An electron in an island with two mirror planes and 10 facets

In nm, the crystal is cut out by z ≥ 0, z ≤ 7, x + y ≤ 5, x + z ≤ 9 and y + z ≤ 8, with their images under sign changes of x and y. Bound the lowest eigenvalue λ of the continuum −∇² with hard walls, and the confinement energy 38.1λ/m meV for an effective mass of m = 0.13 electron masses.

Bounds are rounded outwards (lower ones down, upper ones up). Gaps, percentages and energies in meV come from the printed bounds.

facet | copies | corners | area | distance from (0, 0, 7/2) | copies×area/distance
z = 0 | 1 | (0, −5, 0), (5, 0, 0), (0, 5, 0), (−5, 0, 0) | 50 | 7/2 | 100/7
z = 7 | 1 | (−2, −1, 7), (2, −1, 7), (2, 1, 7), (−2, 1, 7) | 8 | 7/2 | 16/7
x + y = 5 | 4 | (5, 0, 0), (0, 5, 0), (0, 5, 3), (3, 2, 6), (5, 0, 4) | 47√2/2 | 5√2/2 | 188/5
x + z = 9 | 2 | (5, 0, 4), (3, 2, 6), (2, 1, 7), (2, −1, 7), (3, −2, 6) | 7√2 | 11√2/4 | 56/11
y + z = 8 | 2 | (−3, 2, 6), (−2, 1, 7), (2, 1, 7), (3, 2, 6), (0, 5, 3) | 14√2 | 9√2/4 | 112/9

The volume is 175/3 + 28/3 + 470/3 + 77/3 + 42 = 292, and a ball of that volume has a lower level (Faber–Krahn), so λ ≥ 0.5826. A trial state that is constant on scaled copies of the surface gives λ ≤ π²Σ(area/distance)/(3×volume) ≈ π²×71.707/(3×292.00), at most 0.8079.

The section at height z has the area S = 50 for 0 ≤ z ≤ 3, 32 + 12z − 2z² for 3 ≤ z ≤ 4, 28z − 4z² for 4 ≤ z ≤ 6 and 288 − 68z + 4z² for 6 ≤ z ≤ 7. By Faber–Krahn in the plane it costs at least V = (2.4048255…)²π/S, so the lowest level of −f″ + Vf is a lower bound. With each slab's least V, integrate −f″ + Vf = 0.59f downwards from f(7) = 0:

down to z | largest S | V ≥ | −f′/f
6.8 | 10.56 | 1.72 | 5.08
6.4 | 16.64 | 1.09 | 1.77
6 | 24.00 | 0.757 | 1.08
5.6 | 31.36 | 0.579 | 0.750
5.2 | 37.44 | 0.485 | 0.544
4.8 | 42.24 | 0.430 | 0.393
4.4 | 45.76 | 0.397 | 0.272
4 | 48.00 | 0.378 | 0.168
3.6 | 49.28 | 0.368 | 0.073
3.2 | 49.92 | 0.363 | −0.018
2.8 | 50.00 | 0.363 | −0.111
2.4 | 50.00 | 0.363 | −0.213
2 | 50.00 | 0.363 | −0.333
1.6 | 50.00 | 0.363 | −0.492
1.2 | 50.00 | 0.363 | −0.729
0.8 | 50.00 | 0.363 | −1.16
0.4 | 50.00 | 0.363 | −2.37
0 | 50.00 | 0.363 | −64

With no node, λ ≥ 0.59. Among states even under x → −x and y → −y, Liu's Crouzeix–Raviart bound (8690 faces) puts the first two levels above 0.599 and 1.14. Given the second, Lehmann–Goerisch turns each Ritz upper bound into a lower one, here with polynomials on 45 tetrahedra:

degree | functions | lower | upper | gap/upper | time
2 | 53 | 0.632 | 0.664 | 4.8% | 20 ms
3 | 186 | 0.6486 | 0.6500 | 0.22% | 30 ms
4 | 450 | 0.64928 | 0.64947 | 0.029% | 70 ms
6 | 1551 | 0.649382 | 0.649406 | 0.0037% | 0.3 s

With 0.649382 ≤ λ ≤ 0.649406, the energy is 190.318 to 190.326 meV, of which Faber–Krahn proves 90% and the slices 91%. The lowest level that is odd under x → −x lies in [1.2409, 1.2421], by the same method, so it is 173.35 to 173.72 meV higher. The lowest level that is odd under y → −y lies in [1.3109, 1.3122], by the same method, so it is 193.86 to 194.26 meV higher.